Certifying the spin gap of a C₁₂H₁₂ anion with one hexagon in the Hubbard model

The neutral parent is C₁₂H₁₂, with the SMILES C=CC(=C)C(=C)c1ccccc1. Its 12 carbons, numbered in that order, have one π orbital each, and the 12 bonds are 1–2–3–4, 5–6, 7–8–9–10–11–12, 3–5, 5–7 and 7–12. The Hamiltonian is H = −t Σ hᵢⱼ + U Σ nᵢ↑nᵢ↓, where hᵢⱼ = Σσ (c†ᵢσ cⱼσ + h.c.) hops along a bond. Here t = 1 and U = 4, so energies are in units of t.

For 13 π electrons in this finite lattice model, E(S) is the lowest energy with total spin S. Which spin lies lowest, and by how much?

Bounds are rounded outwards (lower ones down, upper ones up). Gaps and ratios come from the rounded numbers.

The Hückel levels are ±2.264, ±1.848, ±1.279, ±1, ±0.765 and ±0.488, so 13 free electrons leave an open shell, with one in the orbital at 0.488. Atom by atom, the frontier orbital is (0.36, −0.18, −0.28, 0.57, −0.25, 0.52, −0.12, 0.16, 0.04, −0.18, 0.04, 0.16) at 0.488. The table has the first four of the six possible spins.

S | multiplets | free electrons | E(S) ≤ (Lanczos vector)
1/2 | 339,768 | −14.80 | −4.028
3/2 | 283,140 | −13.55 | −3.545
5/2 | 94,380 | −11.78 | −2.668
7/2 | 13,728 | −9.50 | −1.583

The trial states suggest Δ = E(3/2) − E(1/2) ≈ 0.483, but a positive lower bound on Δ needs a lower bound on E(3/2) above −4.028. We minimize ⟨H⟩ over moments for which ⟨A†B⟩ is a positive semidefinite matrix, and verify the dual solution in interval arithmetic. The sector enters as ⟨A†Z⟩ = 0 for Z = Σnᵢ − 13 and the total Sᶻ − S and S⁺, which annihilate a multiplet's top state. Moments are averaged over the symmetry (8↔12, 9↔11). Rung 0 draws A and B from 1, cᵢσ, nᵢ, nᵢ↑nᵢ↓, cᵢ↑cᵢ↓ and the spins Sᵢ, and each later rung adds a family, all together with adjoints, spin-rotated images and i ↔ j.

rung | added | moments | seconds | E(1/2) ≥ | E(3/2) ≥ | Δ ≥ | Δ ≤
0 | – | 648 and 648 | 0.9 | −10.801 | −9.548 | −5.520 | 7.256
1 | nᵢ↓cᵢ↑ on the 12 atoms | 932 and 932 | 1.3 | −5.316 | −4.875 | −0.847 | 1.771
2 | Sᶻᵢcⱼ↑ + S⁻ᵢcⱼ↓ on the 12 bonds | 1898 and 1898 | 8.5 | −4.688 | −4.204 | −0.176 | 1.143
3 | Sᶻᵢcₖ↑ + S⁻ᵢcₖ↓ on the 15 pairs i, k two bonds apart | 3955 and 3955 | 53 | −4.532 | −4.084 | −0.056 | 0.987

No rung proves Δ > 0: the last leaves 0.539 between the bounds on E(3/2), which is 1.1 times the expected gap. The differences of each rung's two lower bounds, 0.441, 0.484 and 0.448 from rung 1 on, are only estimates. At rung 2, a rotation-invariant mixture with only ⟨S²⟩ ≥ 15/4 has 963 moments and gives E(3/2) ≥ −4.727, a loss of 0.523. Keeping Sᶻ = 3/2 but dropping the condition on S⁺ gives −4.204, with no loss at these digits.

Some uncertified moments at rung 3, beside the symmetry-averaged trial states', are:

moment | S = 1/2, optimum | S = 1/2, trial | S = 3/2, optimum | S = 3/2, trial
⟨Sᶻ₁⟩ | 0.043 | 0.00009 | 0.237 | 0.297
⟨Sᶻ₂⟩ | 0.004 | 0.001 | 0.045 | 0.004
⟨Sᶻ₃⟩ | 0.003 | −0.006 | 0.058 | 0.099
⟨Sᶻ₄⟩ | 0.134 | 0.090 | 0.375 | 0.435
⟨Sᶻ₅⟩ | −0.008 | −0.038 | 0.044 | 0.008
⟨Sᶻ₆⟩ | 0.155 | 0.313 | 0.332 | 0.386
⟨Sᶻ₇⟩ | 0.025 | 0.043 | 0.051 | 0.062
⟨Sᶻ₈⟩ | 0.037 | 0.032 | 0.095 | 0.073
⟨h₁₂⟩ | 1.255 | 1.330 | 0.991 | 0.946
⟨h₂₃⟩ | 0.841 | 0.694 | 0.990 | 1.030
⟨h₃₄⟩ | 1.073 | 1.169 | 0.720 | 0.546
⟨h₃₅⟩ | 0.808 | 0.778 | 0.898 | 0.895
⟨h₅₆⟩ | 1.086 | 0.985 | 0.826 | 0.773
⟨h₅₇⟩ | 0.806 | 0.904 | 0.858 | 0.953
⟨h₇₈⟩ | 0.943 | 0.900 | 0.900 | 0.847
⟨h₈₉⟩ | 1.081 | 1.146 | 1.054 | 1.167
electrons per orbital at −0.488 | 1.640 | 1.688 | 1.186 | 1.075
electrons per orbital at 0.488 | 0.794 | 0.951 | 0.957 | 0.987
electrons per orbital at 0.765 | 0.459 | 0.472 | 0.723 | 1.000
electrons per orbital at 1.000 | 0.356 | 0.245 | 0.415 | 0.251
electrons per orbital at 1.279 | 0.254 | 0.229 | 0.308 | 0.274

For other values of U the first rungs give these lower bounds on Δ.

U | E(1/2) ≤ | E(3/2) ≤ | difference | rung 1 | rung 2
1 | −11.512 | −10.536 | 0.976 | 0.717 | 0.860
2 | −8.640 | −7.883 | 0.757 | 0.081 | 0.449
8 | 2.432 | 2.698 | 0.266 | −1.560 | −0.653
16 | 12.024 | 12.159 | 0.135 | −1.830 | −0.804